Moment hierarchy for the mixed-field Ising antiferromagnet on the pendant-spin Union Jack lattice, J = (1, 1, 1, 1), g = 2, h = 0.8

Spins 1/2 with Pauli matrices X, Y, Z sit on the infinite Union Jack lattice with one extra site hanging from every site. Its 2D cell has four sites (A, B, C, D), and A(1,0) is A shifted by (1,0) cells. Each cell's eight bonds form four symmetry classes:
class 1, J₁ = 1: A–A(1,0), A–A(0,1) (making a connected net)
class 2, J₂ = 1: A–B, A–B(1,0), A–B(0,−1), A–B(1,−1) (making a connected net)
class 3, J₃ = 1: A–C (to the pendant sites, making dimers)
class 4, J₄ = 1: B–D (to the pendant sites, making dimers)
H = Σ J ZᵢZⱼ − h Σ Xᵢ − g Σ Zᵢ counts each bond once, with g = 2 and h = 0.8. Bound the ground-state energy per site, e.

Bounds and proved ranges are rounded outwards (lower ends down, upper ends up). Gaps and percentages come from the printed numbers.

Let z₁, z₂, z₃, z₄ be the means of ⟨ZZ⟩ over each class, x(A), x(B), x(C), x(D) those of ⟨X⟩ over each letter's sites and m(A), m(B), m(C), m(D) those of ⟨Z⟩ over each letter's sites. Then e = 0.5 z₁ + z₂ + 0.25 z₃ + 0.25 z₄ − 0.2 x(A) − 0.2 x(B) − 0.2 x(C) − 0.2 x(D) − 0.5 m(A) − 0.5 m(B) − 0.5 m(C) − 0.5 m(D). Squares give a first bound. Products are symmetrized, so that anticommuting strings cancel, and a string outside H is bounded by ±1.
Call A site 0 and A(1,0), A(−1,0), A(0,1), A(0,−1), B, B(1,0), B(0,−1), B(1,−1), C sites 1 to 9, with T₁ = Z₀Z₁+Z₀Z₂+Z₀Z₃+Z₀Z₄, T₂ = Z₀Z₅+Z₀Z₆+Z₀Z₇+Z₀Z₈, T₃ = Z₀Z₉, T₄ = X₀ and T₅ = Z₀. For V = −1.3 − 0.1 T₁ − 0.6 T₃ + T₄ + 0.3 T₅,
  0 ≤ V² = 1.69 + 0.26 T₁ + 1.56 T₃ − 2.6 T₄ − 0.78 T₅ + 0.01 T₁² + 0.12 T₁T₃ − 0.2 T₁T₄ − 0.06 T₁T₅ + 0.36 T₃² − 1.2 T₃T₄ − 0.36 T₃T₅ + T₄² + 0.6 T₄T₅ + 0.09 T₅².
On average T₁ = 4z₁, T₃ = z₃, T₄ = x(A), T₅ = m(A), T₁² ≤ 16, T₁T₃ ≤ 4, T₁T₄ = 0, T₁T₅ = 4m(A), T₃² = 1, T₃T₄ = 0, T₃T₅ = m(C), T₄² = 1, T₄T₅ = 0 and T₅² = 1, so 1.04 z₁ + 1.56 z₃ − 2.6 x(A) − 1.02 m(A) − 0.36 m(C) ≥ −3.78.
At the same site, for V = −0.4 − 0.2 T₁ + T₃ + 0.3 T₄ − T₅,
  0 ≤ V² = 0.16 + 0.16 T₁ − 0.8 T₃ − 0.24 T₄ + 0.8 T₅ + 0.04 T₁² − 0.4 T₁T₃ − 0.12 T₁T₄ + 0.4 T₁T₅ + T₃² + 0.6 T₃T₄ − 2T₃T₅ + 0.09 T₄² − 0.6 T₄T₅ + T₅².
On average T₁ = 4z₁, T₃ = z₃, T₄ = x(A), T₅ = m(A), T₁² ≤ 16, T₁T₃ ≥ −4, T₁T₄ = 0, T₁T₅ = 4m(A), T₃² = 1, T₃T₄ = 0, T₃T₅ = m(C), T₄² = 1, T₄T₅ = 0 and T₅² = 1, so 0.64 z₁ − 0.8 z₃ − 0.24 x(A) + 2.4 m(A) − 2m(C) ≥ −4.49.
Call B site 0 and A, A(−1,0), A(0,1), A(−1,1), D sites 1 to 5, with T₁ = Z₀Z₁+Z₀Z₂+Z₀Z₃+Z₀Z₄, T₂ = Z₀Z₅, T₃ = X₀ and T₄ = Z₀. For V = 2.5 + T₁ − 0.8 T₃ − 0.9 T₄,
  0 ≤ V² = 6.25 + 5T₁ − 4T₃ − 4.5 T₄ + T₁² − 1.6 T₁T₃ − 1.8 T₁T₄ + 0.64 T₃² + 1.44 T₃T₄ + 0.81 T₄².
On average T₁ = 4z₂, T₃ = x(B), T₄ = m(B), T₁² ≤ 8 + 8z₁, T₁T₃ = 0, T₁T₄ = 4m(A), T₃² = 1, T₃T₄ = 0 and T₄² = 1, so 8z₁ + 20z₂ − 4x(B) − 7.2 m(A) − 4.5 m(B) ≥ −15.7.
Call C site 0 and A site 1, with T₁ = Z₀Z₁, T₂ = X₀ and T₃ = Z₀. For V = −1.2 − 0.4 T₁ + 0.5 T₂ + T₃,
  0 ≤ V² = 1.44 + 0.96 T₁ − 1.2 T₂ − 2.4 T₃ + 0.16 T₁² − 0.4 T₁T₂ − 0.8 T₁T₃ + 0.25 T₂² + T₂T₃ + T₃².
On average T₁ = z₃, T₂ = x(C), T₃ = m(C), T₁² = 1, T₁T₂ = 0, T₁T₃ = m(A), T₂² = 1, T₂T₃ = 0 and T₃² = 1, so 0.96 z₃ − 1.2 x(C) − 0.8 m(A) − 2.4 m(C) ≥ −2.85.
Call D site 0 and B site 1, with T₁ = Z₀Z₁, T₂ = X₀ and T₃ = Z₀. For V = −0.9 − 0.5 T₁ + 0.4 T₂ + T₃,
  0 ≤ V² = 0.81 + 0.9 T₁ − 0.72 T₂ − 1.8 T₃ + 0.25 T₁² − 0.4 T₁T₂ − T₁T₃ + 0.16 T₂² + 0.8 T₂T₃ + T₃².
On average T₁ = z₄, T₂ = x(D), T₃ = m(D), T₁² = 1, T₁T₂ = 0, T₁T₃ = m(B), T₂² = 1, T₂T₃ = 0 and T₃² = 1, so 0.9 z₄ − 0.72 x(D) − m(B) − 1.8 m(D) ≥ −2.22.
Multiplying by 0.07195, 0.0278, 0.05, 1/6 and 5/18 and adding gives e ≥ −2.27346 + R, with the remainder R = 0.00738 z₁ − 0.000002 z₃ − 0.00626 x(A) + 0.000003 m(A) + 0.00278 m(B) − 0.0185 m(C) (rounded away from zero). Since z₁ ≥ −1, z₃ ≤ 1, x(A) ≤ 1, m(A) ≥ −1, m(B) ≥ −1 and m(C) ≤ 1, R ≥ −0.03493. So e ≥ −2.3084.

Any state bounds e from above. These repeat a unit along the given cell vectors, perhaps with commuting or disjoint gates on top, so that interval arithmetic can evaluate them on the infinite lattice.
optimized unit | repeated by | e ≤
eight unentangled spins | (1,1) (1,−1) | −1.9566
eight spins with 16 commuting gates exp(−iθSᶻSᶻ), one a bond, in local axes | (1,1) (1,−1) | −1.9631
one 16-site cluster | (2,−2) (1,1) | −1.9620
one 16-site cluster joined by two 4-site gates | (2,−2) (1,1) | −1.9634

The matrix ⟨P†Q⟩ over any list of operators is positive semidefinite in every state. A ground state averaged over symmetries keeps its energy, so entries can be equated under translations and 8 point operations, and many vanish or coincide by spin symmetries and time reversal. Optimizing over the remaining entries, or moments, is a semidefinite program, whose dual certificate is verified in interval arithmetic. Lists are centred on A, B, C and D, with 1 included, and reach is the sum of an operator's sites' distances from the centre, in bonds. For example, with A, A(1,0), B, C as sites 0 to 3, the matrix's real part includes
P \ Q | Z₀ | Z₁ | Z₂ | Z₃ | iY₀
Z₀ | 1 | z₁ | z₂ | z₃ | x(A)
Z₁ | z₁ | 1 | ⟨Z₁Z₂⟩ | ⟨Z₁Z₃⟩ | 0
Z₂ | z₂ | ⟨Z₁Z₂⟩ | 1 | ⟨Z₂Z₃⟩ | 0
Z₃ | z₃ | ⟨Z₁Z₃⟩ | ⟨Z₂Z₃⟩ | 1 | 0
iY₀ | x(A) | 0 | 0 | 0 | 1

rung | operators added (how many at each centre) | moments | e ≥ | relative gap to −1.9634 | seconds
1 | X, Y, Z to reach 1 (30+18+6+6); H's own bond strings to reach 1 (9+5+1+1) | 88 | −1.9936 | 1.5% | <0.1
2 | X, Y, Z to reach 2 (102+78+30+18); H's own bond strings to reach 2 (17+9+1+1) | 349 | −1.9786 | 0.77% | 0.5
3 | other Pauli strings on bonds to reach 2 (136+72+8+8) | 1357 | −1.9656 | 0.11% | 4
4 | X, Y, Z to reach 3 (222+198+102+78); H's own bond strings to reach 6 (145+133+65+53) | 3680 | −1.9649 | 0.076% | 54

Starting from rung 3's −1.9656, each group of operators is either dropped or extended by one shell, and the extensions' gains were used to choose rung 4:
operators | e ≥ if dropped | next reach (how many) | moments | e ≥ if extended
X, Y, Z | −1.9693 | 3 (222+198+102+78) | 2389 | −1.9651
H's own bond strings | −1.9690 | 3 (49+33+9+5) | 1702 | −1.9654
other Pauli strings on bonds | −1.9786 | not run | – | –
Dropping other Pauli strings on bonds costs most, 0.013 or 591% of that rung's gap. Of the extensions that were run, that of X, Y, Z gains most, 0.0005 or 23% of that rung's gap.

Rung 4 raises the −2.3084 worked out above to −1.9649, with a separate certificate that isn't printed. So −1.9649 ≤ e ≤ −1.9634. Minimizing and maximizing a mean under rung 3 and e ≤ −1.9634 bounds it too.
symmetry-averaged mean | rung 4, uncertified | best trial state | proved range
z₁ | −0.852 | −0.865 | −0.918 to −0.757
z₂ | −0.061 | −0.055 | −0.107 to −0.030
z₃ | −0.140 | −0.135 | not run
z₄ | 0.654 | 0.657 | not run
x(A) | 0.325 | 0.306 | not run
x(B) | 0.533 | 0.534 | not run
x(C) | 0.426 | 0.427 | not run
x(D) | 0.586 | 0.586 | not run
m(A) | −0.062 | −0.058 | not run
m(B) | 0.836 | 0.839 | not run
m(C) | 0.884 | 0.884 | not run
m(D) | 0.807 | 0.807 | 0.735 to 0.868
ZZ on A–D (2 steps) | −0.049 | not run | −0.089 to −0.020
ZZ on A–C(1,0) (2 steps) | 0.020 | not run | −0.046 to 0.086
ZZ on A–C(1,1) (3 steps) | −0.131 | not run | −0.190 to −0.080
ZZ on A–D(−1,0) (3 steps) | −0.050 | not run | not run
ZZ on A–D(−1,1) (4 steps) | −0.050 | not run | not run

At other values of h, rung 3 and a state with commuting gates, its repeating unit and angles chosen afresh for each row, give these bounds, beside some of the rung's uncertified means:
h | e ≥ | e ≤ | relative gap | x(A) | x(B) | x(C) | x(D) | ZZ on A–D
0.2 | −1.7660 | −1.7658 | 0.011% | 0.11 | 0.19 | 0.13 | 0.19 | −0.01
0.4 | −1.8110 | −1.8105 | 0.028% | 0.20 | 0.34 | 0.25 | 0.36 | −0.03
0.6 | −1.8793 | −1.8780 | 0.069% | 0.27 | 0.45 | 0.34 | 0.49 | −0.04
1 | −2.0659 | −2.0618 | 0.20% | 0.38 | 0.59 | 0.49 | 0.66 | −0.05
1.2 | −2.1775 | −2.1717 | 0.27% | 0.43 | 0.64 | 0.55 | 0.71 | −0.05
1.6 | −2.4284 | −2.4186 | 0.41% | 0.53 | 0.72 | 0.64 | 0.78 | −0.05